Anisotropic intensity-dependent Rabi model: lowest level of a sector

A doublet (σz = ±1, σ₊ = σ₋† = |↑⟩⟨↓|) couples to an untruncated oscillator a. In units of a's quantum,
H = a†a + σz + 0.3(a√(a†a)σ₊ + √(a†a)a†σ₋) + 0.2(√(a†a)a†σ₊ + a√(a†a)σ₋).
Enclose the lowest energy E among the states that H connects to |0,↑⟩ (no quanta).

Bounds are rounded outwards (lower ones down, upper ones up). Gaps, misses and percentage errors come from the printed numbers.

a√(a†a)σ₋ annihilates |0,↑⟩, and √(a†a)a†σ₋ and √(a†a)a†σ₊ alternately generate |0,↑⟩, |1,↓⟩, |2,↑⟩, |3,↓⟩, |4,↑⟩, …. In this chain d(n) = ⟨n|H|n⟩ and β(n) = ⟨n−1|H|n⟩², counting sites from 0.
|2j,↑⟩: d(2j) = 2j + 1, β(2j) = 0.04(2j)².
|2j+1,↓⟩: d(2j+1) = (2j+1) − 1 = 2j, β(2j+1) = 0.09(2j+1)².
Thus d = 1, 0, 3, 2, 5, 4, 7, 6, … and β = 0, 0.09, 0.16, 0.81, 0.64, 2.25, 1.44, 4.41, ….

For any weight q > 0, a link can lower the energy by at most qψ(n)² + (β/q)ψ(n−1)², by a completed square. So H ≥ diag R, with R(n) = d(n) − q(n) − β(n+1)/q(n+1) and q(0) = 0. The weights q(2j) = 0.4(2j) and q(2j+1) = 0.15(2j+1) give
R(2j) = 2j + 1 − 0.4(2j) − 0.6(2j+1) = 0.4,
R(2j+1) = 2j − 0.15(2j+1) − 0.1(2j+2) = 1.5j − 0.35.
So R = 0.4, −0.35, 0.4, 1.15, 0.4, … and E ≥ R(1) = −0.35.

Now keep sites 0 to 4 exact. For the tail, q(2j) = 0.8(2j) and q(2j+1) = 0.625(2j+1) give
R(2j) = 2j + 1 − 0.8(2j) − 0.144(2j+1) = 0.112j + 0.856,
R(2j+1) = 2j − 0.625(2j+1) − 0.05(2j+2) = 0.65j − 0.725.
Beyond site 4, R(n) ≥ R(5) = 0.575 ≥ x = −0.1378, so there the pivots of H − x, eliminated inwards by p(n) = d(n) − x − β(n+1)/p(n+1), are at least q(n). From q(5) = 3.125, rounding down:
p(4): 5.1378 − 2.25/3.125 → 4.4178
p(3): 2.1378 − 0.64/4.4178 → 1.9929
p(2): 3.1378 − 0.81/1.9929 → 2.7313
p(1): 0.1378 − 0.16/2.7313 → 0.0792
p(0): 1.1378 − 0.09/0.0792 → 0.0014
All are positive, so E ≥ −0.1378. The state ψ = (26, −100, 15, −7, 1) has Σψ² = 10951 and Σdψ² = 676 + 675 + 98 + 5 = 1454, and the links subtract 2(2600√0.09 + 1500√0.16 + 105√0.81 + 7√0.64) ≥ 2960.2, so ⟨H⟩ ≤ (1454 − 2960.2)/10951 ≤ −0.1375.

The coupling lowers the level by S = d(1) − E ≈ 0.138. Each row is a separate certificate, whose pivots keep more digits than the worked ones.
last site kept | lower (pivots) | upper (chain cut there) | gap/S | time
1 | −0.177 | −0.083 | 0.68 | 6 ms
2 | −0.1382 | −0.1307 | 0.054 | 3 ms
3 | −0.13792 | −0.13715 | 0.0056 | 3 ms
4 | −0.137690 | −0.137609 | 5.9e-4 | 3 ms
6 | −0.13767123 | −0.13767063 | 4.3e-6 | 3 ms
7 | −0.137671070 | −0.137671038 | 2.3e-7 | 3 ms

The bound −0.35 misses by 154% of S, of which 32% is ⟨R⟩ − R(1) and 68% the dropped squares. Uncertified, ⟨a†a⟩ ≈ 0.964 and ⟨σz⟩ ≈ −0.834.

Second-order perturbation theory about site 1 gives 0 − 0.09/1 − 0.16/3 ≈ −0.1433, which is too low by 4.1% of S. Without the even links (rotating-wave approximation) the lowest level is in the pair |0,↑⟩, |1,↓⟩, at 0.5 − √(0.5² + 0.09) ≈ −0.0831, which is too high by 40% of S.

With the couplings scaled by λ, new round weights, and the miss and S taken from each row's upper bound:
λ | bound from the least R | E | its miss/S
0.25 | −0.02250 | [−0.00893, −0.00892] | 152%
0.5 | −0.0900 | [−0.0354, −0.0353] | 155%
1.5 | −0.810 | [−0.307, −0.306] | 165%